Exactly solvable pieces for the spin-2 Heisenberg model on the Cairo pentagonal lattice, J = (1, 3/4)

Spins 2 sit on the infinite Cairo pentagonal lattice (the dual of the tiling 3².4.3.4). Its 2D cell has six sites (A1, A2, B1 to B4), and B2(0,−1) is B2 shifted by (0,−1) cells. Each cell's ten bonds form two symmetry classes:
class 1, J₁ = 1: A1–B1, A1–B2(0,−1), A1–B3, A1–B4, A2–B1(1,0), A2–B2, A2–B3, A2–B4(1,1) (making a connected net)
class 2, J₂ = 3/4: B1–B2, B3–B4(1,0) (making dimers)
H = Σ J Sᵢ·Sⱼ counts each bond once, with ħ = 1. Bound the ground-state energy per site, e.

Decimal bounds are rounded outwards (lower ones down, upper ones up). Gaps and percentages come from the printed numbers.

Let cₖ be the mean of ⟨S·S⟩ over class k. The classes have 4/3 and 1/3 bonds per site, so e = (4/3)c₁ + (1/4)c₂. An operator inequality on a small piece, averaged over its symmetry copies, constrains c₁ and c₂ in any state. Minimizing e under such constraints gives a lower bound. A piece's sites are numbered as listed, and a sum of spins shares its letter with its quantum number.

Single bonds allow −6 ≤ c₁, c₂ ≤ 4, so e ≥ −19/2, with the optimum c = (−6, −6).

Stars.
(a) On the three-arm star {B1, A1, B2, A2(−1,0)}, K = S₂+S₃+S₄ and T = S₁+K give S₁·K = (1/2)T(T+1) − (1/2)K(K+1) − 3, with minimum −14 at (K, T) = (6, 4) (next −12 at (5, 3), then −10 at (4, 2)). Its bonds 1–2, 1–4 (class 1) and 1–3 (class 2) give 2c₁ + c₂ ≥ −14, which the last optimum's −18 violates.
(b) On the four-arm star {A1, B1, B3, B4, B2(0,−1)}, K = S₂+S₃+S₄+S₅ and T = S₁+K give S₁·K = (1/2)T(T+1) − (1/2)K(K+1) − 3, with minimum −18 at (K, T) = (8, 6) (next −16 at (7, 5), then −14 at (6, 4)). Its four bonds of class 1 give 4c₁ ≥ −18, which the last optimum's −24 violates.
By (a) and (b), e = (1/4)(2c₁ + c₂) + (5/24)(4c₁) ≥ −7/2 − 15/4 = −29/4, now at c = (−9/2, −5).

Trial states give upper bounds.
Point the spins in a plane, with A1 at 0°, A2 at 90°, B1 at 135°, B2 at 315°, B3 at 225°, B4 at 225°, and turn them by 180° and 180° per cell along the two axes. Then c₁ = 4cos 135° and c₂ = 4cos 180°, so e ≤ −4.7712.
Put B1, B2, B3 and B4 down and A1 and A2 up in every cell. Then 8 of 8 and 0 of 2 bonds are antiparallel, so c = (−4, 4) and e ≤ −13/3 < −4.3333.
On each antiparallel bond, with i up and j down, now apply exp(−2iθ SˣᵢSʸⱼ), and write s = sin θ, u = cos θ. These gates commute, and a partner of spin S shortens a site's mean spin by u^(2S). Summing 2S over a site's partners gives m = 16 (A1, A2) and 8 (B1, B2, B3, B4). With g = uᵐ⁻¹, a gated bond's ⟨S·S⟩ is multiplied by gᵢgⱼ + s(gᵢ + gⱼ), and any other's by u^(2S) for each partner that its ends don't share:
  c₁ = −4u²² − 4su⁷ − 4su¹⁵
  c₂ = 4u¹⁶
At s = 0.1, c ≈ (−4.3385, 3.6910) and e ≤ −4.8619.

Each row keeps the pieces above it, except in the last column. Gaps run from the exact fractions above to the −4.8619 of the gated state, relative to its magnitude.
pieces added | inequalities kept for these pieces (the strongest for each left side) | e ≥ | gap | e ≥ from these and single bonds
single bonds | 4 | −9.5000 | 95% | −9.5000
stars | 3 | −7.2500 | 49% | −7.2500
Of the inequalities kept in all rows together, one isn't printed above, as no bound in the table needs it.

So −7.2500 ≤ e ≤ −4.8619. The gated state leaves slack 9.0140 in (a) and 0.6460 in (b). Multiplied by 1/4 and 5/24, that is 94% and 6% of the gap of 2.3881. With e ≤ −4.8619, the inequalities above force −4.500 ≤ c₁ ≤ −2.521.